5-state Potts model on the sodalite net, with J₁, J₂ and J₃

The infinite sodalite net has sites (2,1,0), (1,2,0), (2,0,1), (0,2,1), (1,0,2), (0,1,2), repeated with periods (2,2,2), (2,−2,2) and (−2,2,2), with metric R² = x² + y² + z². Each site has one of 5 colours s, and H = Σ J δ(sᵢ, sⱼ), counting each pair once, with couplings labelled by symmetry class.

class | R² | example | pairs per site
1 | 2 | (2,1,0) to (1,2,0) | 2
2 | 4 | (2,−1,0) to (2,1,0) | 1
3 | 6 | (1,2,0) to (2,0,1) | 4

Bound the ground-state energy per site, E₀, for (J₁, J₂, J₃) = (−5, 3, 1) and (−3, 1, 1).

With spatial averages P = ⟨δ(sᵢ, sⱼ)⟩, the energy per site is E = 2J₁P₁ + J₂P₂ + 4J₃P₃. An inequality that holds in every state of a small cluster can be averaged over all the cluster's symmetry images. That makes it a linear constraint on these moments in any configuration, periodic or not. Below, a, b, c, … are the values on a cluster's sites, in order, and brackets give the classes of their pairs. Each step adds a constraint that the last optimum violates, and minimizes E again. The steps were picked from a wider search, with the final certificate known.

For (−5, 3, 1), E = −10P₁ + 3P₂ + 4P₃. Term by term, E ≥ −10 at the moments (P₁, P₂, P₃) = (1, 0, 0).
On the triangle a (2,1,0), b (1,2,0), c (2,0,1) [ab, ac in class 1; bc in 3], weights −1, 1, 1 give ⟨Σ N²⟩ = 3 − 4P₁ + 2P₃ ≥ 1, or L₁ = 1 − 2P₁ + P₃ ≥ 0. Here N is the total weight of the sites of one colour, and 5 integers with a given sum have the least Σ N² when as equal as possible. It was −1 at the last optimum; now linear programming gives E ≥ −6 at (1, 0, 1).
On the right triangle a (2,−1,0), b (2,1,0), c (2,0,1) [ac, bc in 1; ab in 2], weights 1, 1, −1 give ⟨Σ N²⟩ = 3 − 4P₁ + 2P₂ ≥ 1, or L₂ = 1 − 2P₁ + P₂ ≥ 0. It was −1; now E ≥ −5 at (1/2, 0, 0).
On the tetrahedron a (2,0,−1), b (2,1,0), c (1,2,0), d (2,0,1) [ab, bc, bd in 1; ad in 2; ac, cd in 3], weights 1, −1, 1, 1 give ⟨Σ N²⟩ = 4 − 6P₁ + 2P₂ + 4P₃ ≥ 1+1, or L₃ = 1 − 3P₁ + P₂ + 2P₃ ≥ 0. It was −1/2; now E ≥ −13/3 at (2/3, 1/3, 1/3).
On a (2,0,−1), b (2,1,0), c (1,2,0), d (3,2,0), e (2,0,1) [ab, bc, bd, be in 1; ae, cd in 2; ac, ad, ce, de in 3], weights 1, −2, 1, 1, 1 give ⟨Σ N²⟩ = 8 − 16P₁ + 4P₂ + 8P₃ ≥ 1+1, or L₄ = 3 − 8P₁ + 2P₂ + 4P₃ ≥ 0. It was −1/3; now E ≥ −4 at (3/4, 1/2, 1/2).
The certificate is E + 4 = L₂ + L₄, in which no term is negative. From above, a search of periodic cells suggests colour 1 at (−1,0,2), (0,1,2), (0,2,3); colour 2 at (−1,2,0), (0,2,1), (0,3,2); colour 3 at (2,0,−1), (0,2,−1), (2,1,0), (1,2,0), (3,2,0), (2,3,0); otherwise colour 4, with periods (2,2,2), (4,0,−4), (0,4,−4) (18-site cell). Per cell 22 of 36, 4 of 18 and 26 of 72 pairs are alike, and the moments are (11/18, 2/9, 13/36), so E₀ = −4.
Relative to the ordering energy (a uniformly random configuration’s energy minus this one’s), −3/5 + 4 = 17/5, the gap went 176%, 59%, 29%, 9.8%, 0, and dropping one constraint reopens it to 22% (L₂) or 9.8% (L₄). The simpler choice of colour 1 everywhere has moments (1, 1, 1), so the certificate's nonzero term is L₄ = 1, and it lies 1 above the lower bound.

For (−3, 1, 1), E = −6P₁ + P₂ + 4P₃. With L₁ to L₄, E ≥ −5/2 at (1/2, 1/2, 0).
The certificate is E + 5/2 = L₁ + (1/2)L₄ + P₃. Take colour 1 at (1,0,−6), (0,1,−6), (0,3,−2), (1,4,−2), (0,5,−2), (0,−1,2), (−1,0,2), (1,0,2), (0,1,2), (3,4,2), (3,0,6), (0,3,6); colour 2 at (−2,0,−1), (2,4,−1), (−2,−1,0), (−2,1,0), (2,3,0), (2,5,0), (−2,0,1), (2,4,1), (2,0,3), (2,−1,4), (2,1,4), (2,0,5); colour 3 at (0,−2,−1), (0,2,−1), (−1,−2,0), (1,−2,0), (−6,1,0), (−1,2,0), (1,2,0), (0,−2,1), (−6,0,1), (0,2,1), (3,0,2), (2,4,3), (2,3,4), (0,−1,6), (1,0,6), (0,1,6); colour 4 at (0,2,−5), (0,−2,−3), (0,2,−3), (2,0,−1), (−3,−2,0), (2,−1,0), (2,1,0), (−5,2,0), (−3,2,0), (2,0,1), (0,3,2), (−1,4,2), (1,4,2), (0,5,2), (3,2,4), (0,2,7); otherwise colour 5, with periods (4,0,−4), (0,8,0), (4,4,8) (72-site cell). Per cell 72 of 144, 36 of 72 and 0 of 288 pairs are alike, which matches the optimum, so E₀ = −5/2.
Relative to the ordering energy, −1/5 + 5/2 = 23/10, dropping one constraint reopens the gap to 11% (L₁). Dropping just L₄ costs nothing. For general couplings the multipliers are −J₁ − 2J₂ on L₁, J₂/2 on L₄ and J₁ + 4J₃ on P₃. Varying J₃ alone, the proof holds for J₃ ≥ 3/4. Below 3/4 the structure is beaten by colour 1 at (0,2,1), (0,1,2), (0,3,2), (0,2,3); colour 2 at (2,0,1), (1,0,2), (3,0,2), (2,0,3); colour 3 at (1,0,−2), (2,0,−1), (−2,0,1), (−1,0,2); colour 4 at (1,−2,0), (2,−1,0), (−2,1,0), (−1,2,0); otherwise colour 5, with periods (4,4,0), (4,0,4), (0,4,4) (24-site cell), with moments (13/24, 1/2, 1/12).

The searches whose results were kept took 1 s.